Bazley's matrices for the lowest Pᵉ state of two particles of masses 3/2 and 1 around a charge 2

In the continuum, with a fixed nucleus, in units of 1/2 bohr and 4 hartree,
H = p₁²/3 + p₂²/2 − 1/r₁ − 1/r₂ + 1/(2r₁₂).
Bound E, the bottom of the spectrum with L = 1 and even parity.

Final and intermediate bounds are rounded outwards (lower ones down, upper ones up), with their coefficients rounded in the safe direction. Gaps come from the printed bounds.

1. No repulsion. The lowest Pᵉ levels Eₖ are −5/16 (2p2p), −35/144 (2p3p), −7/32 (2p4p) and −5/24 (3p2p), with the continuum at −3/16, so E ≥ −0.3125. The radial functions, before normalizing, are
2p of particle 1: r·e^(−3r/4); 2p of particle 2: r·e^(−r/2); 3p of particle 2: (6r − r²)e^(−r/3); 4p of particle 2: (80r − 20r² + r³)e^(−r/4).

2. The matrix B of r₁₂. With x < y the two radii, r₁₂'s Legendre series contains (x²/(3y) + y)P₀ and (x⁴/(7y³) − x²/(3y))P₂. Call the radial integrals Dₖ. For example, particle 1's 2p cloud, spherically averaged, lies at a mean distance r + 40/(9r) − (40/(9r) + 10/3 + r + r²/8)e^(−3r/2) from a point at radius r.
B₁₁ = D₀ − D₂/5 ≈ 6.11829, with D₀ ≈ 6.02191, D₂ = −0.48192
B₁₂ = D₀ − D₂/5 ≈ −1.54106, with D₀ ≈ −1.544073, D₂ ≈ −0.015086
B₂₂ = D₀ − D₂/5 ≈ 13.0347, with D₀ ≈ 12.9679, D₂ ≈ −0.3339
B₁₃ = D₀ − D₂/5 ≈ −0.616902, with D₀ ≈ −0.616792, D₂ ≈ 0.000552
B₂₃ = D₀ − D₂/5 ≈ −3.61604, with D₀ ≈ −3.62731, D₂ ≈ −0.05634
B₃₃ = D₀ − D₂/5 ≈ 23.3097, with D₀ ≈ 23.2669, D₂ ≈ −0.2141

3. Projecting the repulsion. On any span of these states, 1/(2r₁₂) ≥ B⁻¹/2 by Cauchy–Schwarz, while states outside it keep at least the next bare level. With 2p2p alone, B₁₁ ≤ 6.1183 gives E ≥ min(−5/16 + 1/(2·6.1183), −35/144) = −35/144 ≥ −0.24306.
For more states, let M = 2B + diag(1/(Eₖ − e)). By Sylvester's law of inertia, the projected operator has as many levels below e as there are Eₖ < e, less the number of M's negative pivots. Each M below comes from the rounded B, and its pivots have the same signs with the exact B.
With 2p3p added, at e = −0.23179, above two bare levels, M ≈ [−0.15346, −3.08212; −3.08212, −62.6968] has pivots −0.15, −0.79. So E ≥ −0.23179.
With 2p4p added, at e = −0.23175, above two bare levels, M ≈ [−0.14732, −3.08212, −1.233804; −3.08212, −62.3827, −7.23208; −1.233804, −7.23208, 123.5425] has pivots −0.15, 2.10, −30.6. So E ≥ −0.23175.

4. A trial state. Couple the orbitals r·e^(−11r) (p) and r·e^(−5r) (p), which have ⟨p²⟩ = 121 and 25, and ⟨1/r⟩ = 11/2 and 5/2.
The first has the potential 1/r − (1/r + 33/2 + 121r + 1331r²/3)e^(−22r), which over the second's radial density (12500r⁴/3)e^(−10r) gives F⁰ ≈ 5/2 − 0.0238419 − 0.0491738 − 0.0563450 − 0.0387372 = 2.3319021. Slater's other integral is F² ≈ 0.8227781, and 1/r₁₂ gives F⁰ − F²/5 ≈ 2.1673465.
Multiplying the exponents by t gives ⟨H⟩ ≤ 52.83334t² − 6.916326t, whose minimum at t ≈ 0.06545 proves E ≤ −0.22635.

Result: −0.23175 ≤ E ≤ −0.22635. Relative to the trial energy's rise above step 1, 0.08615, the gaps are 19.4% (one state), 6.3% (two states) and 6.3% (three states). Removing the outer particle within this sector takes between 0.155 and 0.177 hartrees.

Second case. With a fixed nucleus, in units of 1/3 bohr and 9 hartree,
H = p₁²/3 + p₂²/2 − 1/r₁ − 1/r₂ + 1/(3r₁₂).

1. No repulsion. As in the last case.

2. The matrix B of r₁₂. As in the last case.

3. Projecting the repulsion. On any span of these states, 1/(3r₁₂) ≥ B⁻¹/3 by Cauchy–Schwarz, while states outside it keep at least the next bare level. With 2p2p alone, B₁₁ ≤ 6.1183 gives E ≥ min(−5/16 + 1/(3·6.1183), −35/144) ≥ −0.25802.
For more states, let M = 3B + diag(1/(Eₖ − e)).
With 2p3p added, at e = −0.25744, above one bare level, M ≈ [0.19286, −4.62318; −4.62318, 108.6236] has pivots 0.19, −2.20. So E ≥ −0.25744.
With 2p4p added, at e = −0.25727, above one bare level, M ≈ [0.24877, −4.62318, −1.850706; −4.62318, 109.4551, −10.84812; −1.850706, −10.84812, 95.8896] has pivots 0.25, 23.5, −4.84. So E ≥ −0.25727.
Likewise, at e = −0.21598, above three bare levels, M ≈ [7.99432, −4.62318, −1.850706; −4.62318, 2.1704, −10.84812; −1.850706, −10.84812, −291.0817] has pivots 7.99, −0.50, −9.23, so the second Pᵉ level is at least −0.21598.

4. A trial state. Couple the orbitals r·e^(−7r) (p) and r·e^(−4r) (p), which have ⟨p²⟩ = 49 and 16, and ⟨1/r⟩ = 7/2 and 2.
The first has the potential 1/r − (1/r + 21/2 + 49r + 343r²/3)e^(−14r), which over the second's radial density (4096r⁴/3)e^(−8r) gives F⁰ ≈ 2 − 0.0349703 − 0.0667615 − 0.0708076 − 0.0450594 ≈ 1.782401. Slater's other integral is F² ≈ 0.735031, and 1/r₁₂ gives F⁰ − F²/5 ≈ 1.635395.
Multiplying the exponents by t gives ⟨H⟩ ≤ 24.33334t² − 4.954868t, whose minimum at t ≈ 0.1018 proves E ≤ −0.25223.

Result: −0.25727 ≤ E ≤ −0.25223. Relative to the trial energy's rise above step 1, 0.06027, the gaps are 9.6% (one state), 8.6% (two states) and 8.4% (three states). Removing the outer particle within this sector takes between 0.582 and 0.628 hartrees.

Third case. With a fixed nucleus, in units of 1/4 bohr and 16 hartree,
H = p₁²/3 + p₂²/2 − 1/r₁ − 1/r₂ + 1/(4r₁₂).

1. No repulsion. As in the last case.

2. The matrix B of r₁₂. As in the last case.

3. Projecting the repulsion. On any span of these states, 1/(4r₁₂) ≥ B⁻¹/4 by Cauchy–Schwarz, while states outside it keep at least the next bare level. With 2p2p alone, B₁₁ ≤ 6.1183 gives E ≥ min(−5/16 + 1/(4·6.1183), −35/144) ≥ −0.27164.
For more states, let M = 4B + diag(1/(Eₖ − e)).
With 2p3p added, at e = −0.27091, above one bare level, M ≈ [0.42892, −6.16424; −6.16424, 88.0397] has pivots 0.43, −0.55. So E ≥ −0.27091.
With 2p4p added, at e = −0.27072, above one bare level, M ≈ [0.53826, −6.16424, −2.467608; −6.16424, 88.2863, −14.46416; −2.467608, −14.46416, 112.4807] has pivots 0.54, 17.7, −2.00. So E ≥ −0.27072.
Likewise, at e = −0.22250, above two bare levels, M ≈ [13.36205, −6.16424, −2.467608; −6.16424, 3.4902, −14.46416; −2.467608, −14.46416, 359.9055] has pivots 13.4, 0.65, −17.1, so the second Pᵉ level is at least −0.22250.

4. A trial state. Couple the orbitals r·e^(−5r) (p) and r·e^(−3r) (p), which have ⟨p²⟩ = 25 and 9, and ⟨1/r⟩ = 5/2 and 3/2.
The first has the potential 1/r − (1/r + 15/2 + 25r + 125r²/3)e^(−10r), which over the second's radial density 324r⁴e^(−6r) gives F⁰ ≈ 3/2 − 0.029663 − 0.055618 − 0.057936 − 0.036210 = 1.320573. Slater's other integral is F² ≈ 0.559241, and 1/r₁₂ gives F⁰ − F²/5 ≈ 1.208725.
Multiplying the exponents by t gives ⟨H⟩ ≤ 12.83334t² − 3.697818t, whose minimum at t ≈ 0.1441 proves E ≤ −0.26637.

Result: −0.27072 ≤ E ≤ −0.26637. Relative to the trial energy's rise above step 1, 0.04613, the gaps are 11.4% (one state), 9.8% (two states) and 9.4% (three states). Removing the outer particle within this sector takes between 1.261 and 1.332 hartrees.